A local average in the three-state Potts antiferromagnet in a field on the hyperhoneycomb lattice

The infinite hyperhoneycomb lattice has sites A, B, C and D in each cell (x,y,z). The bonds are A–B, A–B(0,−1,0), A–D(0,0,−1), B–C, C–D, C–D(−1,0,0) and their translates, where a bare letter means cell 0. Each site has a colour a, b or c. δᵢⱼ is 1 for equal colours, uᵢ is 1 for colour a, and both are otherwise 0. The Boltzmann weight has a factor (1/2)^δᵢⱼ for each bond and (1/2)^uᵢ for each site. Bound ⟨uᵢ⟩ on site C, averaged over the lattice's symmetries, in any periodic Gibbs state.

Bounds are rounded outwards (lower ones down, upper ones up), and the gaps between them come from the printed numbers.

Averaging over lattice symmetries and exchanging b and c keeps a state Gibbs. In a Gibbs state any finite set of free sites has Boltzmann probabilities given its boundary (the Dobrushin–Lanford–Ruelle equations), but the boundary's distribution is unknown. So any quantity's average lies between its least and greatest conditional mean, and terms that average to zero by symmetry may be added to it first. The tables give these conditional means, with one boundary state for each distinct row of means, and in each ⟨X⟩ is the wanted average.

Let site 0 = A be free, with the boundary 1 = B, 2 = B(0,−1,0), 3 = D(0,0,−1). Take X = u₀ and Y = (u₁ + u₂ + u₃)/3. By symmetry ⟨X⟩ = ⟨Y⟩.
boundary | odds a:b:c | X | Y | X − (11/37)(X − Y) | X − (7/26)(X − Y)
aaa | 1:16:16 | 1/33 | 1 | 0.319 | 0.291
aab | 1:4:8 | 1/13 | 2/3 | 0.252 | 0.236
abb | 1:1:4 | 1/6 | 1/3 | 8/37 | 0.212
abc | 1:2:2 | 1/5 | 1/3 | 0.240 | 0.236
bbb | 4:1:8 | 4/13 | 0 | 8/37 | 0.225
bbc | 2:1:2 | 2/5 | 0 | 0.281 | 19/65
X − (11/37)(X − Y) is least at abb and bbb, so ⟨X⟩ ≥ 8/37. X − (7/26)(X − Y) is greatest at bbc, so ⟨X⟩ ≤ 19/65.

Let sites 0 = B(0,−1,0) and 1 = A be free, with the boundary 2 = A(0,−1,0), 3 = C(0,−1,0), 4 = B, 5 = D(0,0,−1). Take X = (u₀ + u₁)/2, Y = (u₂ + u₃ + u₄ + u₅)/4, V = δ₀₁ and W = (δ₀₂ + δ₁₄)/2. By symmetry ⟨X⟩ = ⟨Y⟩ and ⟨V⟩ = ⟨W⟩.
boundary | X | Y | V | W | X − (4/21)(X − Y) | X − (4/25)(X − Y) + (1/13)(V − W)
aaaa | 33/449 | 1 | 129/449 | 33/449 | 0.250 | 0.238
aaab | 23/189 | 3/4 | 7/27 | 23/189 | 0.241 | 0.233
aaba | 23/189 | 3/4 | 7/27 | 65/378 | 0.241 | 0.229
aabb | 39/196 | 1/2 | 3/14 | 19/196 | 0.256 | 0.256
aabc | 19/85 | 1/2 | 1/5 | 31/170 | 0.276 | 0.269
abab | 13/77 | 1/2 | 3/11 | 13/77 | 0.232 | 0.230
abac | 13/81 | 1/2 | 17/81 | 13/81 | 383/1701 | 0.219
abba | 13/77 | 1/2 | 3/11 | 37/154 | 0.232 | 0.224
abbb | 19/78 | 1/4 | 10/39 | 2/13 | 0.245 | 0.253
abbc | 9/35 | 1/4 | 1/5 | 17/70 | 0.256 | 0.253
abca | 13/81 | 1/2 | 17/81 | 11/54 | 383/1701 | 0.215
abcb | 9/35 | 1/4 | 1/5 | 3/14 | 0.256 | 0.255
abcc | 19/84 | 1/4 | 1/6 | 11/84 | 0.231 | 0.233
baba | 13/77 | 1/2 | 3/11 | 24/77 | 0.232 | 0.219
babb | 19/78 | 1/4 | 10/39 | 19/78 | 0.245 | 0.246
babc | 9/35 | 1/4 | 1/5 | 11/35 | 0.256 | 0.247
baca | 13/81 | 1/2 | 17/81 | 20/81 | 383/1701 | 0.212
bacb | 9/35 | 1/4 | 1/5 | 2/7 | 0.256 | 0.249
bacc | 19/84 | 1/4 | 1/6 | 5/28 | 0.231 | 0.229
bbbb | 24/77 | 0 | 3/11 | 13/77 | 0.252 | 0.26981
bbbc | 11/35 | 0 | 1/5 | 9/35 | 0.254 | 0.260
bbcb | 11/35 | 0 | 1/5 | 3/14 | 0.254 | 0.263
bbcc | 12/43 | 0 | 6/43 | 5/43 | 0.226 | 0.236
bcbc | 1/3 | 0 | 1/5 | 1/3 | 0.270 | 0.2697
X − (4/21)(X − Y) is least at abac, abca and baca, so ⟨X⟩ ≥ 383/1701. X − (4/25)(X − Y) + (1/13)(V − W) is greatest at bbbb, so ⟨X⟩ ≤ 0.2699.

Using every such identity gives a linear program for the boundary states' probabilities. Each row below adds one set of free sites, which replaces any that it contains. Gaps are relative to |⟨uᵢ⟩ − 1/3|, the distance from random states, which is 0.0858 at the last row's midpoint.
region added | unknowns | ⟨uᵢ⟩ ≥ | ⟨uᵢ⟩ ≤ | gap | time
each single site | 10 | 0.216 | 0.293 | 90% | 0.02 s
D(0,0,−1), A | 13 | 0.225 | 0.274 | 57% | 0.01 s
B(0,−1,0), A | 38 | 0.232 | 0.256 | 28% | 0.03 s
A, B, A(0,1,0) | 83 | 0.237 | 0.254 | 20% | 0.06 s
B(0,−1,0), C(0,−1,0), A | 152 | 0.2434 | 0.2509 | 8.7% | 0.1 s
A, B, C, A(0,1,0) | 140 | 0.2436 | 0.2502 | 7.7% | 0.1 s
D(0,0,−1), D(0,1,−1), A, B, A(0,1,0) | 472 | 0.2450 | 0.2501 | 5.9% | 4 s

In row 5, the range is [0.1111, 0.3494] from one region and its own symmetries alone, [0.2325, 0.2568] with identities between single sites and [0.2431, 0.2512] with those between pairs. The largest shifts, in total variation, that each neighbour alone can cause in a site's distribution sum to as much as 3×4/13 ≈ 0.923, so Dobrushin's criterion proves the Gibbs state unique. With the weight (1/2)^(δᵢⱼ) changed to w^(δᵢⱼ), row 5 gives [0.2333, 0.3081] at w = 1/5, [0.2463, 0.2758] at w = 1/3, [0.2312, 0.2325] at w = 2/3 and [0.2190, 0.2193] at w = 4/5.